Entropy of a four-state model with exclusions on the square lattice

Each site of the infinite square lattice is in one of the states a, b, c, d. Nearest neighbours may not form the pairs bd, cc or cd, in either order. All allowed configurations have weight 1. Bound κ = lim Z^(1/N), where Z sums these weights on a rectangle of N sites with free boundaries. The entropy per site is ln κ.

Bounds are rounded outwards (lower ones down, upper ones up), and the gaps between them come from the printed numbers.

Let λₙ and μₙ be the growth factors of Z per row on an open strip and on a cylinder, with rows of n sites. Building Z column by column instead uses a matrix S that is symmetric, because the weights are mirror symmetric. Rayleigh's principle for S, with half of a strip as trial vector, gives κ^(n−m) ≥ λₙ/λₘ for odd m < n, and tr Sⁿ gives κⁿ ≤ μₙ for even n (Calkin–Wilf).

Each growth factor is the top eigenvalue of a transfer matrix T. Rows equivalent under spatial symmetry form one class. Entry (i, j) sums the weights of all rows of class j that can follow one of class i. Rows that are forbidden, or that nothing can follow, are left out.

Strip of 1, on a, b, c, d: T = [1 1 1 1; 1 1 1 0; 1 1 0 0; 1 0 0 1] has the characteristic factor x⁴ − 3x³ − x² + 3x + 1, so λ₁ ≈ 2.9563.
Strip of 2, on aa, ab, ac, ad, bb, bc, dd: T = [1 2 2 2 1 2 1; 1 2 2 1 1 2 0; 1 2 1 1 1 1 0; 1 1 1 2 0 0 1; 1 2 2 0 1 2 0; 1 2 1 0 1 1 0; 1 0 0 2 0 0 1] maps (29, 26, 21, 15, 24, 19, 9) to (224, 200, 160, 115, 185, 145, 68), so 68/9 ≤ λ₂ ≤ 224/29. Numerically, λ₂ ≈ 7.6731. Closing it changes nothing, so μ₂ = λ₂.
Cylinder of 3, on aaa, aab, aac, aad, abb, abc, add, bbb, bbc, ddd: T = [1 3 3 3 3 6 3 1 3 1; 1 3 3 2 3 6 1 1 3 0; 1 3 2 2 3 4 1 1 2 0; 1 2 2 3 1 2 3 0 0 1; 1 3 3 1 3 6 0 1 3 0; 1 3 2 1 3 4 0 1 2 0; 1 1 1 3 0 0 3 0 0 1; 1 3 3 0 3 6 0 1 3 0; 1 3 2 0 3 4 0 1 2 0; 1 0 0 3 0 0 3 0 0 1] maps (32, 30, 25, 16, 29, 24, 9, 28, 23, 6) to (606, 566, 470, 300, 541, 445, 168, 525, 429, 113), so 445/24 ≤ μ₃ ≤ 606/32. Numerically, μ₃ ≈ 18.715.

Each eigenvalue lies between a Rayleigh quotient and the largest ratio (Tv)ᵢ/vᵢ of a positive vector (Collatz–Wielandt), and what follows uses those enclosures unrounded, or the exact values. The table takes the best m, and gives the least gap so far in ln κ over the entropy, Δ ≈ 0.977 per site. The time at n = 5 includes finding μ₅.
n | m | κ ≥ | κ ≤ | gap/Δ | time
2 | 1 | 2.5955 | 2.7701 | 6.7% | <0.01 s
3 | 1 | 2.6225 | – | 5.6% | <0.01 s
4 | 3 | 2.6541 | 2.6608 | 0.26% | <0.01 s
5 | 3 | 2.6553 | – | 0.21% | 0.01 s
6 | 5 | 2.65714 | 2.65761 | 0.018% | 0.04 s
7 | 5 | 2.65724 | – | 0.014% | 0.06 s
8 | 7 | 2.657406 | 2.657444 | 0.0015% | 2 s
9 | 7 | 2.657415 | – | 0.0011% | 1 s

Parity matters here: μ₃^(1/3) = 2.6550 is below κ. The trial vector may also weight the states a, b, c, d along each side of the strip: (4, 4, 3, 2) lifts √(λ₃/λ₁) from 2.6225 to 2.6564, and (4, 4, 3, 2) lifts √(λ₅/λ₃) from 2.655323 to 2.657423.

Altogether 2.657423 ≤ κ ≤ 2.657444, so 0.9773568 ≤ ln κ ≤ 0.9773648. With activities exp(∓0.01) for state a, μ₈ gives κ ≤ 2.645749 and κ ≤ 2.669260. By convexity, with κ ≥ 2.657423, its share ρ of the sites obeys 0.4402 ≤ ρ ≤ 0.4445.